Pair binding on a six-site cluster with 14 bonds in the repulsive Hubbard model, over a range of U

The six sites have one orbital each, and the 14 bonds are 1–2–3–4–5–6, 1–3, 1–5, 1–6, 2–4, 2–5, 2–6, 3–5, 3–6 and 4–6. The Hamiltonian is H = −t Σ hᵢⱼ + U Σ nᵢ↑nᵢ↓, where hᵢⱼ = Σσ (c†ᵢσ cⱼσ + h.c.) hops along a bond. Here t = 1, so energies are in units of t.

E(N) is the lowest energy of this finite model with N electrons, and Δ = E(6) + E(4) − 2E(5) is negative when a pair binds. What is its sign throughout 1.5 ≤ U ≤ 3?

Lower bounds are rounded down, intervals where Δ's sign is proved are rounded inwards, and those that contain a change of sign outwards. Percentages come from the printed intervals.

The one-electron levels are −4.702, 0, 1 (three times) and 1.702, so five free electrons leave an open shell, with one in the three orbitals at 1. Values on a grid prove nothing in between, but each E is a minimum of functions linear in U, and so is concave. It therefore lies above the chord through any two lower bounds, between their points, and below the straight line ⟨H(U)⟩ of any one trial state, whose slope is that state's number of doubly occupied sites. The lower bounds below come from verified Cholesky factorizations (the numbers of multiplets are 225 for N = 4, 300 for N = 5 and 400 for N = 6; 0.3 s in all), and the lines from the lowest state at each point, rounded upwards.

U | E(4) ≥ | line above E(4) | E(5) ≥ | line above E(5) | E(6) ≥ | line above E(6)
1.5 | −8.1522 | −9.2399 + 0.7252U | −6.8962 | −8.222 + 0.884U | −5.6614 | −7.1885 + 1.0182U
2 | −7.8086 | −9.1071 + 0.6494U | −6.4754 | −8.0735 + 0.7991U | −5.1766 | −7.0186 + 0.9211U
2.5 | −7.5026 | −8.9409 + 0.5754U | −6.0971 | −7.8828 + 0.7143U | −4.7403 | −6.8023 + 0.8249U
2.7 | −7.3904 | −8.8672 + 0.547U | −5.9833 | −7.0819 + 0.407U | −4.5791 | −6.7046 + 0.7873U
2.71 | −7.3849 | −8.8634 + 0.5457U | −5.9792 | −7.08 + 0.4063U | −4.5712 | −6.6995 + 0.7855U
3 | −7.2928 | −8.131 + 0.2795U | −5.8644 | −7.022 + 0.386U | −4.3512 | −6.5485 + 0.7325U

The lines above the mean of E(4) and E(6) from U = 2 and 2.5 meet at U ≈ 2.247356, at a height of −6.2981. The rival chord, under E(5), is at −6.2883 there and clears both ends too, so Δ < 0 on that whole interval. Between U = 2.7 and 2.71, the chord under E(5) minus the line −7.7859 + 0.66715U above the mean of E(4) and E(6) goes from 0.001295 to −0.0012765, which gives Δ < 0 from 2.7 up to 2.7050. Between U = 3 and 2.71, the chord under the mean of E(4) and E(6) minus the line −7.022 + 0.386U above E(5) goes from 0.0420 to −0.00211, which gives Δ > 0 from 3 down to 2.724. The points were chosen one at a time, each near the middle of a long stretch that was still open. Using every interval's chords and the lines from its two ends, they decide this much:

point added | proved | share of the range left open
1.5 and 3 | Δ < 0 on (1.5, 1.55); Δ > 0 on (2.88, 3) | 89%
2 | Δ < 0 on (1.5, 2.09); Δ > 0 on (2.86, 3) | 51%
2.5 | Δ < 0 on (1.5, 2.6); Δ > 0 on (2.81, 3) | 14%
2.7 | Δ < 0 on (1.5, 2.704); Δ > 0 on (2.713, 3) | 0.60%
2.71 | Δ < 0 on (1.5, 2.705); Δ > 0 on (2.7067, 3) | 0.11%

Δ changes sign somewhere in 2.7050 ≤ U ≤ 2.7067. Repulsion alone thus binds a pair here: at U = 2.5, two copies of the cluster gain at least 0.0482 (in units of t) by holding 4 and 6 electrons instead of 5 each.